What an optimal T2′ certificate looks like

Example 1: triplet cyanocarbene with its N–C2 bond stretched to 1.40 Å, in cc-pVDZ

Triplet cyanocarbene (C₂HN, SMILES N#C[CH], with its heavy atoms numbered from the left), with its N–C2 bond stretched from 1.20 to 1.40 Å. Its nuclei are fixed at these points, in Å:
N 0 0 1.407
C2 0 0 0.007
C3 0 0 −1.264
H 0 0 −2.314
We keep 14 electrons in 44 localized ROHF/cc-pVDZ orbitals of the triplet, and freeze 6 core electrons. Filled in Hartree–Fock: 1 = sp(N), 2 = σ(N–C2), 3 = σ(C2–C3), 4 = πx(C2–C3), 5 = πy(C2–C3), 6 = σ(C3–H). Half filled: 7 = px(N), 8 = py(N). Empty: 9 = σ*(N–C2), 10 = σ*(C2–C3), 11 = πx*(C2–C3), 12 = πy*(C2–C3), 13 = σ*(C3–H). Outer (empty, and beyond the valence shells): 14–22 = s, px, py, pz, dxy, dyz, dz², dxz, dx²−y² on N; 23–31 = s, px, py, pz, dxy, dyz, dz², dxz, dx²−y² on C2; 32–40 = s, px, py, pz, dxy, dyz, dz², dxz, dx²−y² on C3; 41–44 = s, px, py, pz on H.

H is the Hamiltonian in these orbitals, defined by its integrals rounded to doubles, and E₀ is its lowest triplet energy, in this finite basis and not the continuum. Energies are in millihartree, measured from the Hartree–Fock energy, rounded to −130.62432 hartree. Hartree–Fock means the solution that our iterations reach, which need not be the lowest. Bounds are proved, rounding errors included, and other numbers are only computed. The bounds are rounded outwards, and the windows between them come from the printed numbers. A solve can stop short of its optimum, usually by under 0.1 millihartree, so two solves of the same program can differ slightly.

A lower bound L comes from a semidefinite program that writes H − L as a sum of squares, plus terms that vanish at this electron number and spin. The P, Q and G conditions supply the squares O†O in which O is a sum of terms a_p a_q (P), of terms a†_p a†_q (Q), or of terms a†_p a_q and a constant (G). The T2′ condition supplies (C + u)†(C + u) + (C + v)(C + v)†, whose three-body parts cancel. Here C is a sum of cubic terms a†_p a_q a_r, and u and v are sums of single annihilators. We take the state with S_z = S, and use the terms of T2′ that change S_z by ½. The dual program minimizes the energy over one- and two-electron density matrices that give the vanishing terms a zero mean and no allowed square a negative one. No real state need have these relaxed density matrices. A square's mean is a quadratic form in its coefficients, so each condition says that this form's matrix has no negative eigenvalue. To write it, we normal-order the terms with respect to Hartree–Fock, and count distinct products of spin-orbital operators as orthonormal.

An upper bound comes from a trial state, for which we try two or more choices of orbitals and starting point, suggested by a rough solve with T2′, and keep the most promising. Apart from the bound, we compute the state's second-order perturbation correction, from a random sample of its terms if there are too many to sum. After the rough solve, each solve starts near the trial state's density matrices or from an earlier solution, so a relaxed value that hardly affects the lower bound can stay too close to the trial state's.

A selected-CI trial state of about 1 million determinants in localized orbitals gives E₀ ≤ −413.0, and second-order perturbation theory would lower its energy by 12.0. P, Q and G give E₀ ≥ −543.1, so the window between the bounds is 130.1 wide. Adding T2′ gives E₀ ≥ −433.1, a window of 20.1.

Where the energy is. The pair energy of two occupied orbitals is the mean of the terms of H that move an electron from each into the empty orbitals.
pair (a selection) | in the trial state | relaxed, with P, Q and G | relaxed, with T2′ too
1,1: sp(N), sp(N) | −14.2 | −21.1 | −15.2
1,8: sp(N), py(N) | −9.5 | −12.6 | −10.4
2,2: σ(N–C2), σ(N–C2) | −19.6 | −29.7 | −20.6
2,5: σ(N–C2), πy(C2–C3) | −10.3 | −14.5 | −11.3
2,7: σ(N–C2), px(N) | −9.6 | −13.5 | −10.5
3,3: σ(C2–C3), σ(C2–C3) | −13.3 | −22.5 | −14.4
3,4: σ(C2–C3), πx(C2–C3) | −19.8 | −27.1 | −21.3
4,4: πx(C2–C3), πx(C2–C3) | −18.8 | −22.6 | −19.3
4,5: πx(C2–C3), πy(C2–C3) | −27.4 | −31.9 | −28.3
4,6: πx(C2–C3), σ(C3–H) | −9.8 | −12.6 | −10.9
6,6: σ(C3–H), σ(C3–H) | −25.3 | −33.4 | −26.8

Where the slack is. The certificate isn't unique, since a conserved quantity such as N̂ times an annihilator can be moved between C and u and v. We move all of those out of C, which makes its coefficients traceless. A block's weight is the sum of its squared coefficients, its rank counts its orthogonal squares that weigh over 1 millihartree, and its slack is the mean of its squares in the trial state. The slacks add up to the window, apart from rounding. With T2′, the ranks can depend on how many squares our solver starts with, and need not be what the optimum requires. With P, Q and G alone:
block | rank | weight | slack
same-spin P | 1163 | 95000 | 11.23
opposite-spin P | 1283 | 110000 | 25.90
same-spin Q | 2 | 25 | 0.15
opposite-spin Q | 16 | 1000 | 4.56
spin-conserving G | 414 | 85000 | 72.70
spin-flip G | 312 | 24000 | 15.50
With T2′:
block | rank | weight | slack
same-spin P | 349 | 11000 | 0.02
opposite-spin P | 437 | 23000 | 0.35
same-spin Q | 0 | under 1 | 0.00
opposite-spin Q | 1 | 14 | 0.01
spin-conserving G | 29 | 5700 | 2.15
spin-flip G | 7 | 86 | 0.00
T2′ | 108 | 110000 | 17.46

Dressed annihilators. The Hartree–Fock state is annihilated by a_s if s is empty and by a†_s if s is filled. So call a_s the leading term of s, in u if s is empty and in v if it is filled. Let Z be the Gram matrix of the T2′ squares' coefficients, and let W be its block on the leading terms. Column s of Z W⁻¹ defines a square τ_s with the coefficient 1 on the leading term of s and 0 on the other leading terms. With no repulsion, W could be f − μ on the empty orbitals and μ − f on the filled ones, for the Fock matrix f and a Fermi level μ. The table compares them, for the valence orbitals and one outer orbital of each type. It then gives, in thousandths, the trial state's mean of the leading term's square alone (n_s or 1 − n_s, for one spin), its mean of τ_s, and the mean of τ_s at the relaxed density matrices of P, Q and G, where a negative value is a violation. We start the solver with each W_ss near |f_ss − μ|. We stop it once the bound has settled, so a W_ss that hardly affects the bound can still be well off its optimal value.
orbital (a selection) | f_ss | W_ss | leading term alone | τ_s | τ_s, relaxed
1↑ sp(N) | −874 | 472 | 13.5 | 1.13 | −8.0
1↓ sp(N) | −676 | 199 | 19.8 | 1.64 | −1.6
2↑ σ(N–C2) | −1009 | 618 | 19.8 | 1.03 | −13.5
2↓ σ(N–C2) | −928 | 426 | 22.5 | 1.27 | −12.8
3↑ σ(C2–C3) | −985 | 611 | 14.5 | 1.06 | −13.5
3↓ σ(C2–C3) | −969 | 466 | 16.1 | 1.28 | −17.0
4↑ πx(C2–C3) | −478 | 212 | 42.7 | 1.80 | −15.8
4↓ πx(C2–C3) | −424 | 64 | 94.3 | 3.72 | −5.4
5↑ πy(C2–C3) | −478 | 212 | 42.7 | 1.80 | −15.8
5↓ πy(C2–C3) | −424 | 64 | 94.3 | 3.73 | −5.5
6↑ σ(C3–H) | −789 | 470 | 16.0 | 1.08 | −10.0
6↓ σ(C3–H) | −780 | 325 | 17.9 | 1.13 | −10.5
7↑ px(N) | −514 | 175 | 47.3 | 1.92 | −3.9
7↓ px(N) | 124 | 63 | 59.8 | 3.77 | −7.4
8↑ py(N) | −514 | 175 | 47.3 | 1.93 | −3.9
8↓ py(N) | 124 | 63 | 59.8 | 3.81 | −7.6
9↑ σ*(N–C2) | 594 | 377 | 19.2 | 1.17 | −8.5
9↓ σ*(N–C2) | 652 | 552 | 18.0 | 0.79 | −7.5
10↑ σ*(C2–C3) | 1060 | 778 | 11.1 | 0.71 | −5.5
10↓ σ*(C2–C3) | 1069 | 919 | 10.3 | 0.53 | −4.2
11↑ πx*(C2–C3) | 273 | 116 | 69.7 | 2.83 | −19.7
11↓ πx*(C2–C3) | 323 | 259 | 33.2 | 1.28 | −8.1
12↑ πy*(C2–C3) | 273 | 116 | 69.7 | 2.84 | −19.7
12↓ πy*(C2–C3) | 323 | 259 | 33.2 | 1.27 | −8.1
13↑ σ*(C3–H) | 640 | 422 | 9.9 | 0.71 | −1.2
13↓ σ*(C3–H) | 645 | 565 | 8.9 | 0.46 | −1.4
14↑ outer s(N) | 1731 | 1458 | 2.9 | 0.18 | −0.3
15↑ outer px(N) | 975 | 790 | 4.3 | 0.24 | −0.3
18↑ outer dxy(N) | 1950 | 1749 | 3.1 | 0.13 | −1.4
23↑ outer s(C2) | 1136 | 965 | 1.2 | 0.21 | −0.4
24↑ outer px(C2) | 742 | 590 | 3.0 | 0.24 | −0.3
27↑ outer dxy(C2) | 1421 | 1225 | 1.6 | 0.14 | −1.2
41↑ outer s(H) | 498 | 318 | 0.8 | 0.29 | 0.5
42↑ outer px(H) | 1766 | 1480 | 0.8 | 0.08 | −0.2

Off the diagonal, for spin up:
orbitals (a selection) | f_st | W_st
1,2 (occupied) | −279 | 221
4,7 (occupied) | −103 | 60
3,6 (occupied) | −93 | 76
2,3 (occupied) | −81 | 63
21,30 (empty) | 504 | 455
38,44 (empty) | −496 | −478
30,39 (empty) | 453 | 427
23,29 (empty) | 442 | 409

Double excitations. If the state has the amplitude t on the excitation i↑ j↓ → a↑ b↓, then to first order τ_a needs the term −t a†_b↓ a_j↓ a_i↑ and τ_i the term t a†_j↓ a_b↓ a_a↑, in order to vanish on it. First-order perturbation theory with the diagonal of f gives t = −(ai|bj)/Δ, where Δ = f_aa + f_bb − f_ii − f_jj. The trial state's counterpart is ⟨a†_a↑ a†_b↓ a_j↓ a_i↑⟩.
i,j → a,b (a selection) | (ai|bj) | Δ | first-order t | trial state | coefficient in τ_a | in τ_i
1,1 → 11,7: sp(N), sp(N) → πx*(C2–C3), px(N) | −31 | 1947 | 0.016 | 0.025 | −0.038 | 0.030
2,2 → 9,9: σ(N–C2), σ(N–C2) → σ*(N–C2), σ*(N–C2) | 172 | 3183 | −0.054 | −0.066 | 0.068 | −0.062
2,5 → 9,8: σ(N–C2), πy(C2–C3) → σ*(N–C2), py(N) | 43 | 2151 | −0.020 | −0.028 | 0.025 | −0.020
3,3 → 10,10: σ(C2–C3), σ(C2–C3) → σ*(C2–C3), σ*(C2–C3) | 141 | 4083 | −0.035 | −0.041 | 0.040 | −0.036
3,5 → 10,12: σ(C2–C3), πy(C2–C3) → σ*(C2–C3), πy*(C2–C3) | 100 | 2792 | −0.036 | −0.035 | 0.040 | −0.036
4,2 → 11,9: πx(C2–C3), σ(N–C2) → πx*(C2–C3), σ*(N–C2) | −47 | 2331 | 0.020 | 0.025 | −0.031 | 0.020
4,5 → 11,12: πx(C2–C3), πy(C2–C3) → πx*(C2–C3), πy*(C2–C3) | 97 | 1498 | −0.065 | −0.064 | 0.086 | −0.077
5,3 → 12,10: πy(C2–C3), σ(C2–C3) → πy*(C2–C3), σ*(C2–C3) | 100 | 2789 | −0.036 | −0.036 | 0.046 | −0.040
5,4 → 12,7: πy(C2–C3), πx(C2–C3) → πy*(C2–C3), px(N) | 27 | 1299 | −0.021 | −0.028 | 0.019 | −0.039
5,5 → 12,8: πy(C2–C3), πy(C2–C3) → πy*(C2–C3), py(N) | 31 | 1299 | −0.024 | −0.036 | 0.021 | −0.060
5,5 → 12,12: πy(C2–C3), πy(C2–C3) → πy*(C2–C3), πy*(C2–C3) | 122 | 1498 | −0.081 | −0.101 | 0.125 | −0.113
6,6 → 13,13: σ(C3–H), σ(C3–H) → σ*(C3–H), σ*(C3–H) | 154 | 2854 | −0.054 | −0.070 | 0.069 | −0.058
7,4 → 11,7: px(N), πx(C2–C3) → πx*(C2–C3), px(N) | −43 | 1335 | 0.032 | 0.116 | −0.078 | 0.069
7,4 → 11,11: px(N), πx(C2–C3) → πx*(C2–C3), πx*(C2–C3) | −30 | 1534 | 0.020 | 0.027 | −0.044 | 0.044
7,5 → 11,8: px(N), πy(C2–C3) → πx*(C2–C3), py(N) | −37 | 1335 | 0.028 | 0.073 | −0.051 | 0.050
8,4 → 11,8: py(N), πx(C2–C3) → πx*(C2–C3), py(N) | −3 | 1335 | 0.002 | 0.030 | −0.019 | 0.012

Other terms. These are the largest coefficients of a†_p↓ a_q↓ a_r↑ in some of the τ_s for spin up. Before each we give the integral (sr|pq), to which its product with a†_s contributes.

τ_1, led by sp(N):
p,q,r | (sr|pq) | coefficient
1,1,1: sp(N), sp(N), sp(N) | 757 | −0.14
9,20,1: σ*(N–C2), outer dz²(N), sp(N) | −78 | 0.12
1,7,7: sp(N), px(N), px(N) | 99 | −0.11
1,8,8: sp(N), py(N), py(N) | 99 | −0.11
17,17,1: outer pz(N), outer pz(N), sp(N) | 521 | −0.11
14,8,16: outer s(N), py(N), outer py(N) | 30 | −0.10
8,19,1: py(N), outer dyz(N), sp(N) | 74 | −0.10
7,21,1: px(N), outer dxz(N), sp(N) | 74 | −0.10

τ_3, led by σ(C2–C3):
p,q,r | (sr|pq) | coefficient
10,10,3: σ*(C2–C3), σ*(C2–C3), σ(C2–C3) | 713 | −0.10
3,3,3: σ(C2–C3), σ(C2–C3), σ(C2–C3) | 742 | −0.08
10,29,3: σ*(C2–C3), outer dz²(C2), σ(C2–C3) | 90 | −0.06
10,38,3: σ*(C2–C3), outer dz²(C3), σ(C2–C3) | −86 | 0.06
41,13,13: outer s(H), σ*(C3–H), σ*(C3–H) | 5 | −0.05
38,38,3: outer dz²(C3), outer dz²(C3), σ(C2–C3) | 559 | −0.04
10,3,38: σ*(C2–C3), σ(C2–C3), outer dz²(C3) | −29 | 0.04
9,29,3: σ*(N–C2), outer dz²(C2), σ(C2–C3) | 64 | −0.04

How the squares rebuild H. The term a†_s↑ a†_p↓ a_q↓ a_r↑ has the coefficient (sr|pq) in H. The T2′ squares supply it through products of a cubic term with a single operator from u or v, which can carry any of the four indices, and through products of two cubic terms. Up to rounding, the parts in each row add up to the integral.
integral (a selection) | value | single s | single r | single p | single q | two cubic terms | P | Q and G
(1,8|1,8) | 99 | 48 | 3 | 25 | 8 | 5 | 2 | 8
(1,8|14,16) | 79 | 39 | 12 | 3 | 5 | 14 | 1 | 6
(1,8|22,8) | −78 | −9 | −17 | −25 | −2 | −8 | 0 | −17
(1,14|7,15) | 82 | 10 | 30 | 0 | 24 | 5 | 3 | 10
(2,9|2,9) | 172 | 36 | 28 | 25 | 40 | 17 | 4 | 21
(2,9|7,15) | −71 | −17 | −12 | 1 | −24 | −7 | 0 | −11
(3,5|3,5) | 72 | 26 | 4 | 25 | 4 | 8 | 1 | 4
(6,13|6,13) | 154 | 28 | 31 | 18 | 41 | 10 | 16 | 9
(7,15|7,15) | 110 | 4 | 36 | 0 | 44 | 6 | 8 | 11
(8,18|8,18) | 89 | 2 | 38 | 0 | 32 | 0 | 12 | 6
(13,44|13,44) | 112 | −3 | 45 | −2 | 39 | −5 | 39 | 0
(14,15|14,15) | 77 | 2 | 4 | 2 | 5 | 13 | 44 | 7

Example 2: the radical C₃H₆N (SMILES C[C]=CN), in the valence orbitals of 6-31G

The definitions and methods carry over from above, with every symbol now referring to this example.

The radical C₃H₆N (SMILES C[C]=CN, with its heavy atoms numbered from the left). Its nuclei are fixed at these points, in Å:
C1 −0.001 −0.296 −1.749
C2 −0.033 0.582 −0.587
C3 0.013 0.608 0.713
N 0.094 −0.506 1.588
H5 −0.268 −1.327 −1.482
H6 0.996 −0.311 −2.192
H7 −0.709 0.043 −2.507
H8 0.028 1.55 1.251
H9 −0.114 −1.381 1.126
H10 −0.464 −0.395 2.425
We keep 23 electrons in 22 localized ROHF/6-31G valence orbitals of the doublet, freeze 8 core electrons and leave out everything beyond the span of the intrinsic atomic orbitals (built on a minimal ANO-RCC basis). Filled in Hartree–Fock: 1 = σ(C1–C2), 2 = σ(C1–H5), 3 = σ(C1–H6), 4 = σ(C1–H7), 5 = σ(C2–C3), 6 = π(C2–C3), 7 = σ(C3–N), 8 = σ(C3–H8), 9 = sp(N), 10 = σ(N–H9), 11 = σ(N–H10). Half filled: 12 = sp(C2). Empty: 13 = σ*(C1–C2), 14 = σ*(C1–H5), 15 = σ*(C1–H6), 16 = σ*(C1–H7), 17 = σ*(C2–C3), 18 = π*(C2–C3), 19 = σ*(C3–N), 20 = σ*(C3–H8), 21 = σ*(N–H9), 22 = σ*(N–H10).

H is the Hamiltonian in these orbitals, defined by its integrals rounded to doubles, and E₀ is its lowest doublet energy, in this finite basis and not the continuum. Energies are in millihartree, measured from the Hartree–Fock energy, rounded to −171.38137 hartree.

A selected-CI trial state of about 500,000 determinants in localized orbitals gives E₀ ≤ −250.2, and second-order perturbation theory would lower its energy by 1.4. P, Q and G give E₀ ≥ −344.5, so the window between the bounds is 94.3 wide. Adding T2′ gives E₀ ≥ −254.1, a window of 3.9.

Where the energy is.
pair (a selection) | in the trial state | relaxed, with P, Q and G | relaxed, with T2′ too
1,1: σ(C1–C2), σ(C1–C2) | −11.1 | −15.5 | −11.3
1,6: σ(C1–C2), π(C2–C3) | −3.4 | −5.8 | −3.5
2,2: σ(C1–H5), σ(C1–H5) | −13.9 | −17.3 | −14.0
3,3: σ(C1–H6), σ(C1–H6) | −14.8 | −18.6 | −14.9
4,4: σ(C1–H7), σ(C1–H7) | −14.7 | −18.3 | −14.8
5,5: σ(C2–C3), σ(C2–C3) | −7.8 | −11.8 | −8.0
5,6: σ(C2–C3), π(C2–C3) | −15.6 | −18.8 | −15.8
6,6: π(C2–C3), π(C2–C3) | −21.1 | −22.2 | −21.2
7,7: σ(C3–N), σ(C3–N) | −12.7 | −17.0 | −12.9
7,9: σ(C3–N), sp(N) | −4.3 | −6.8 | −4.5
10,10: σ(N–H9), σ(N–H9) | −15.7 | −18.7 | −15.8

Where the slack is. With P, Q and G alone:
block | rank | weight | slack
same-spin P | 25 | 1500 | 2.35
opposite-spin P | 50 | 2300 | 5.00
same-spin Q | 41 | 2300 | 4.08
opposite-spin Q | 76 | 4800 | 11.33
spin-conserving G | 184 | 26000 | 60.58
spin-flip G | 121 | 5100 | 10.85
With T2′:
block | rank | weight | slack
same-spin P | 0 | under 1 | 0.00
opposite-spin P | 11 | 800 | 0.06
same-spin Q | 1 | 4.8 | 0.00
opposite-spin Q | 16 | 1500 | 0.09
spin-conserving G | 18 | 2100 | 0.56
spin-flip G | 12 | 98 | 0.00
T2′ | 44 | 23000 | 3.12

Dressed annihilators.
orbital | f_ss | W_ss | leading term alone | τ_s | τ_s, relaxed
1↑ σ(C1–C2) | −799 | 550 | 10.3 | 0.20 | −7.2
1↓ σ(C1–C2) | −758 | 430 | 12.1 | 0.26 | −10.4
2↑ σ(C1–H5) | −677 | 462 | 10.8 | 0.12 | −4.0
2↓ σ(C1–H5) | −661 | 394 | 12.5 | 0.22 | −7.4
3↑ σ(C1–H6) | −658 | 458 | 11.4 | 0.14 | −5.3
3↓ σ(C1–H6) | −657 | 387 | 11.4 | 0.17 | −5.7
4↑ σ(C1–H7) | −661 | 458 | 11.2 | 0.13 | −4.9
4↓ σ(C1–H7) | −655 | 389 | 11.6 | 0.17 | −6.0
5↑ σ(C2–C3) | −922 | 659 | 8.8 | 0.16 | −4.5
5↓ σ(C2–C3) | −879 | 529 | 9.9 | 0.19 | −7.0
6↑ π(C2–C3) | −391 | 209 | 34.6 | 0.41 | −6.6
6↓ π(C2–C3) | −372 | 101 | 41.7 | 0.78 | 0.3
7↑ σ(C3–N) | −867 | 595 | 11.2 | 0.18 | −5.6
7↓ σ(C3–N) | −852 | 511 | 13.3 | 0.26 | −7.8
8↑ σ(C3–H8) | −691 | 472 | 11.1 | 0.14 | −5.4
8↓ σ(C3–H8) | −679 | 393 | 12.2 | 0.21 | −7.2
9↑ sp(N) | −452 | 231 | 6.2 | 0.38 | −4.2
9↓ sp(N) | −449 | 144 | 6.0 | 0.72 | −1.6
10↑ σ(N–H9) | −809 | 575 | 11.0 | 0.11 | −3.2
10↓ σ(N–H9) | −808 | 489 | 11.1 | 0.13 | −3.3
11↑ σ(N–H10) | −812 | 582 | 10.9 | 0.11 | −3.5
11↓ σ(N–H10) | −810 | 499 | 11.1 | 0.13 | −3.8
12↑ sp(C2) | −383 | 169 | 14.4 | 0.37 | −7.1
12↓ sp(C2) | 181 | 40 | 16.2 | 1.06 | 4.8
13↑ σ*(C1–C2) | 703 | 442 | 11.8 | 0.24 | −8.6
13↓ σ*(C1–C2) | 734 | 548 | 10.5 | 0.18 | −6.4
14↑ σ*(C1–H5) | 626 | 411 | 11.9 | 0.17 | −5.3
14↓ σ*(C1–H5) | 640 | 488 | 10.9 | 0.11 | −3.3
15↑ σ*(C1–H6) | 631 | 416 | 11.3 | 0.15 | −3.8
15↓ σ*(C1–H6) | 632 | 489 | 11.3 | 0.12 | −4.0
16↑ σ*(C1–H7) | 630 | 416 | 11.3 | 0.14 | −4.3
16↓ σ*(C1–H7) | 635 | 490 | 11.0 | 0.11 | −3.8
17↑ σ*(C2–C3) | 973 | 695 | 9.9 | 0.17 | −7.3
17↓ σ*(C2–C3) | 1003 | 809 | 8.8 | 0.13 | −5.5
18↑ π*(C2–C3) | 306 | 113 | 46.8 | 0.96 | −10.2
18↓ π*(C2–C3) | 328 | 218 | 39.0 | 0.53 | −16.3
19↑ σ*(C3–N) | 675 | 410 | 14.3 | 0.29 | −11.4
19↓ σ*(C3–N) | 695 | 488 | 12.0 | 0.20 | −7.7
20↑ σ*(C3–H8) | 661 | 440 | 11.6 | 0.17 | −6.3
20↓ σ*(C3–H8) | 672 | 516 | 10.5 | 0.12 | −4.4
21↑ σ*(N–H9) | 611 | 373 | 11.5 | 0.15 | −4.6
21↓ σ*(N–H9) | 612 | 451 | 11.4 | 0.13 | −4.5
22↑ σ*(N–H10) | 602 | 371 | 11.5 | 0.16 | −4.5
22↓ σ*(N–H10) | 605 | 449 | 11.3 | 0.13 | −4.3

Off the diagonal, for spin up:
orbitals (a selection) | f_st | W_st
7,10 (occupied) | −161 | 137
10,11 (occupied) | −159 | 144
7,11 (occupied) | −155 | 134
1,5 (occupied) | −122 | 108
13,17 (empty) | 147 | 132
15,18 (empty) | −74 | −61
13,19 (empty) | 73 | 62
13,20 (empty) | −71 | −61

Double excitations.
i,j → a,b (a selection) | (ai|bj) | Δ | first-order t | trial state | coefficient in τ_a | in τ_i
1,1 → 13,13: σ(C1–C2), σ(C1–C2) → σ*(C1–C2), σ*(C1–C2) | 147 | 2994 | −0.049 | −0.069 | 0.066 | −0.063
2,2 → 14,14: σ(C1–H5), σ(C1–H5) → σ*(C1–H5), σ*(C1–H5) | 153 | 2604 | −0.059 | −0.087 | 0.077 | −0.074
3,3 → 15,15: σ(C1–H6), σ(C1–H6) → σ*(C1–H6), σ*(C1–H6) | 157 | 2578 | −0.061 | −0.090 | 0.080 | −0.074
4,4 → 16,16: σ(C1–H7), σ(C1–H7) → σ*(C1–H7), σ*(C1–H7) | 156 | 2581 | −0.060 | −0.090 | 0.079 | −0.073
5,5 → 17,17: σ(C2–C3), σ(C2–C3) → σ*(C2–C3), σ*(C2–C3) | 142 | 3777 | −0.038 | −0.049 | 0.045 | −0.048
5,6 → 17,18: σ(C2–C3), π(C2–C3) → σ*(C2–C3), π*(C2–C3) | 106 | 2595 | −0.041 | −0.047 | 0.046 | −0.051
5,6 → 18,17: σ(C2–C3), π(C2–C3) → π*(C2–C3), σ*(C2–C3) | 27 | 2603 | −0.010 | −0.022 | 0.020 | −0.017
6,5 → 18,17: π(C2–C3), σ(C2–C3) → π*(C2–C3), σ*(C2–C3) | 106 | 2579 | −0.041 | −0.046 | 0.050 | −0.052
6,6 → 18,18: π(C2–C3), π(C2–C3) → π*(C2–C3), π*(C2–C3) | 136 | 1397 | −0.097 | −0.148 | 0.146 | −0.161
6,9 → 18,18: π(C2–C3), sp(N) → π*(C2–C3), π*(C2–C3) | −9 | 1474 | 0.006 | 0.023 | −0.033 | 0.020
7,7 → 19,19: σ(C3–N), σ(C3–N) → σ*(C3–N), σ*(C3–N) | 165 | 3089 | −0.053 | −0.072 | 0.061 | −0.075
7,9 → 19,18: σ(C3–N), sp(N) → σ*(C3–N), π*(C2–C3) | −45 | 2319 | 0.019 | 0.022 | −0.017 | 0.026
8,6 → 20,18: σ(C3–H8), π(C2–C3) → σ*(C3–H8), π*(C2–C3) | −40 | 2052 | 0.019 | 0.022 | −0.018 | 0.017
8,8 → 20,20: σ(C3–H8), σ(C3–H8) → σ*(C3–H8), σ*(C3–H8) | 157 | 2703 | −0.058 | −0.086 | 0.072 | −0.072
9,6 → 18,18: sp(N), π(C2–C3) → π*(C2–C3), π*(C2–C3) | −9 | 1458 | 0.006 | 0.023 | −0.023 | 0.026
9,7 → 18,19: sp(N), σ(C3–N) → π*(C2–C3), σ*(C3–N) | −45 | 2305 | 0.020 | 0.026 | −0.030 | 0.028
9,9 → 18,18: sp(N), sp(N) → π*(C2–C3), π*(C2–C3) | 29 | 1535 | −0.019 | −0.021 | 0.025 | −0.027
10,10 → 21,21: σ(N–H9), σ(N–H9) → σ*(N–H9), σ*(N–H9) | 173 | 2840 | −0.061 | −0.088 | 0.077 | −0.084
11,10 → 22,21: σ(N–H10), σ(N–H9) → σ*(N–H10), σ*(N–H9) | 58 | 2834 | −0.020 | −0.022 | 0.018 | −0.021
11,11 → 22,22: σ(N–H10), σ(N–H10) → σ*(N–H10), σ*(N–H10) | 171 | 2829 | −0.060 | −0.088 | 0.076 | −0.081
12,1 → 13,12: sp(C2), σ(C1–C2) → σ*(C1–C2), sp(C2) | −18 | 2025 | 0.009 | 0.025 | −0.022 | 0.021
12,5 → 17,12: sp(C2), σ(C2–C3) → σ*(C2–C3), sp(C2) | 21 | 2416 | −0.009 | −0.022 | 0.017 | −0.018
12,6 → 18,12: sp(C2), π(C2–C3) → π*(C2–C3), sp(C2) | 18 | 1242 | −0.014 | −0.075 | 0.065 | −0.064
12,9 → 18,12: sp(C2), sp(N) → π*(C2–C3), sp(C2) | −3 | 1319 | 0.002 | 0.021 | −0.027 | 0.018

Other terms.

τ_18, led by π*(C2–C3):
p,q,r | (sr|pq) | coefficient
6,18,6: π(C2–C3), π*(C2–C3), π(C2–C3) | 136 | 0.29
6,6,18: π(C2–C3), π(C2–C3), π*(C2–C3) | 467 | 0.22
18,18,18: π*(C2–C3), π*(C2–C3), π*(C2–C3) | 495 | 0.20
10,10,9: σ(N–H9), σ(N–H9), sp(N) | 65 | 0.18
11,11,9: σ(N–H10), σ(N–H10), sp(N) | 63 | 0.18
9,9,9: sp(N), sp(N), sp(N) | 91 | 0.17
5,18,5: σ(C2–C3), π*(C2–C3), σ(C2–C3) | 26 | 0.17
1,1,6: σ(C1–C2), σ(C1–C2), π(C2–C3) | 120 | 0.16

τ_19, led by σ*(C3–N):
p,q,r | (sr|pq) | coefficient
19,19,19: σ*(C3–N), σ*(C3–N), σ*(C3–N) | 669 | 0.13
7,7,19: σ(C3–N), σ(C3–N), σ*(C3–N) | 674 | 0.13
7,19,7: σ(C3–N), σ*(C3–N), σ(C3–N) | 165 | 0.09
9,9,7: sp(N), sp(N), σ(C3–N) | −124 | −0.08
10,10,7: σ(N–H9), σ(N–H9), σ(C3–N) | −114 | −0.08
11,11,7: σ(N–H10), σ(N–H10), σ(C3–N) | −114 | −0.08
9,9,19: sp(N), sp(N), σ*(C3–N) | 501 | 0.08
21,21,7: σ*(N–H9), σ*(N–H9), σ(C3–N) | −111 | −0.07

τ_21, led by σ*(N–H9):
p,q,r | (sr|pq) | coefficient
10,10,21: σ(N–H9), σ(N–H9), σ*(N–H9) | 680 | 0.17
21,21,21: σ*(N–H9), σ*(N–H9), σ*(N–H9) | 669 | 0.15
10,21,10: σ(N–H9), σ*(N–H9), σ(N–H9) | 173 | 0.09
21,10,10: σ*(N–H9), σ(N–H9), σ(N–H9) | 173 | 0.08
21,10,21: σ*(N–H9), σ(N–H9), σ*(N–H9) | 10 | −0.07
9,9,10: sp(N), sp(N), σ(N–H9) | 135 | 0.06
21,21,10: σ*(N–H9), σ*(N–H9), σ(N–H9) | 10 | −0.06
7,7,10: σ(C3–N), σ(C3–N), σ(N–H9) | 117 | 0.05

How the squares rebuild H.
integral (a selection) | value | single s | single r | single p | single q | two cubic terms | P | Q and G
(5,6|5,6) | 69 | 15 | 4 | 15 | 3 | 8 | 0 | 23
(5,6|17,18) | 49 | 12 | 7 | 13 | 10 | 7 | 0 | 0
(5,12|5,12) | 43 | 15 | 0 | 20 | 0 | 1 | 0 | 6
(7,9|7,9) | 40 | −1 | −10 | −3 | −8 | −2 | 0 | 65
(10,21|10,21) | 173 | 45 | 29 | 38 | 35 | −11 | 6 | 30
(11,22|11,22) | 171 | 45 | 28 | 38 | 35 | −12 | 8 | 30
(12,13|12,13) | 31 | 2 | 14 | −1 | 11 | 0 | 3 | 2
(12,17|12,17) | 30 | 1 | 16 | 0 | 12 | 0 | 2 | 1
(17,18|17,18) | 42 | 16 | 2 | 12 | 2 | 3 | 7 | 0